Nine quantum particles joined as two 4-cliques linked through 1 particle: bounds from springs

Nine distinguishable particles of mass 1, except that numbers 4 and 5 have mass 2, move in the two-dimensional continuum at zero total momentum. They are bonded along 12, 13, 14, 23, 24, 34, 49, 56, 57, 58, 59, 67, 68, 78, and H = Σpᵢ²/2mᵢ + Σ_bonds v(r), with ħ = 1. Bound the ground-state energy E for v = −1/r and v = r⁴.

Bounds are rounded outwards (lower ones down, upper ones up), and the constants in their formulas in the safe direction; error margins can move even an exact value by one in its last digit. Percentages come from the printed numbers.

If the kinetic energy is at least Σap², with each p conjugate to its bond, then E is at least the sum of the lowest levels e(a) of ap² + v. The naive split divides each particle's 1/2m equally among its bonds. Any springs kr²/2 on the bonds give a split that wastes nothing: if their ground state has ⟨r²⟩ = D on a bond, then a = kD²/2 and p = Σₗ⟨rₗ·r⟩pₗ/⟨r²⟩ (optimized Hall–Post). In the tables D, a and e are rounded down in turn, and sums count each bond of a row. For k = 1 the normal modes' z = ω² solve (z − 4)⁴(2z² − 6z + 1)(2z² − 10z + 11) = 0, and are 0.177, 1.63, 2.82, 3.37, 4, 4, 4, 4, so Σω = ΣD ≈ 13.21.
bonds | naive a | D | a
12, 13, 23, 67, 68, 78 | 1/6 + 1/6 = 1/3 | 0.99999 | 0.49999
14, 24, 34, 56, 57, 58 | 1/6 + 1/16 = 11/48 | 0.84715 | 0.35883
49, 59 | 1/16 + 1/4 = 5/16 | 1.06550 | 0.56764

For v = −1/r, scaling gives e(a) = −1/a. The best springs obey k ∝ 1/D^(3/2), solved by iteration (0.1 s) and rounded.
bond | naive e | e at k = 1 | tuned k | D | a | e
12 (×6) | −3.000 | −2.001 | 0.71 | 1.1304 | 0.4536 | −2.205
14 (×6) | −4.364 | −2.787 | 1 | 0.8968 | 0.4021 | −2.487
49 (×2) | −3.200 | −1.762 | 0.41 | 1.6281 | 0.5433 | −1.841
Summing over bonds gives E ≥ −50.584 (naive), −32.252 (k = 1) and −31.834 (tuned k). Parabolas α + 1.9 kr²/2 that touch v lie above it, so envelope theory gives Σα + Σω ≤ −23.851 + 11.532 × √1.9, and E ≤ −7.955. A Gaussian with variances sD has ⟨H⟩ ≤ 2.8830/s − 16.977/√s, so E ≤ −24.992 at s = 0.115. Write it as exp(−ρ²/4s). Any function of this hyperradius ρ sees at most −0.72075∇² − 64.665/ρ in 16 dimensions, the operator that reproduces those terms, so E ≤ −25.785.
Thus −31.834 ≤ E ≤ −25.785. Relative to the best upper bound, the three splits fall short by 96%, 25% and 23%, and the envelope misses by 69%. Tuning the springs closes 6% of the gap left at k = 1.

For v = r⁴, scaling gives e(a) ≥ 2.34482 a^(2/3). The best springs obey k ∝ D, solved by iteration (0.09 s) and rounded.
bond | naive e | e at k = 1 | tuned k | D | a | e
12 (×6) | 1.127 | 1.4771 | 0.97 | 1.03279 | 0.51732 | 1.5110
14 (×6) | 0.878 | 1.1840 | 0.84 | 0.90314 | 0.34257 | 1.1480
49 (×2) | 1.079 | 1.6075 | 1 | 1.07011 | 0.57256 | 1.6168
Summing over bonds gives E ≥ 14.188 (naive), 19.1816 (k = 1) and 19.1876 (tuned k). Parabolas α + 2.64 kr²/2 that touch v lie below it, so envelope theory gives Σα + Σω ≥ −5.175 + 12.702 × √2.64, and E ≥ 15.463. A Gaussian with variances sD has ⟨H⟩ ≤ 3.1758/s + 108.68 s², so E ≤ 19.486 at s = 0.244. Functions of its hyperradius see at most −0.79395∇² + 0.37737 ρ⁴ in 16 dimensions, so E ≤ 19.415.
Thus 19.1876 ≤ E ≤ 19.415. Relative to the best upper bound, the three splits fall short by 27%, 1.2% and 1.2%, and the envelope misses by 20%. Tuning the springs closes 3% of the gap left at k = 1.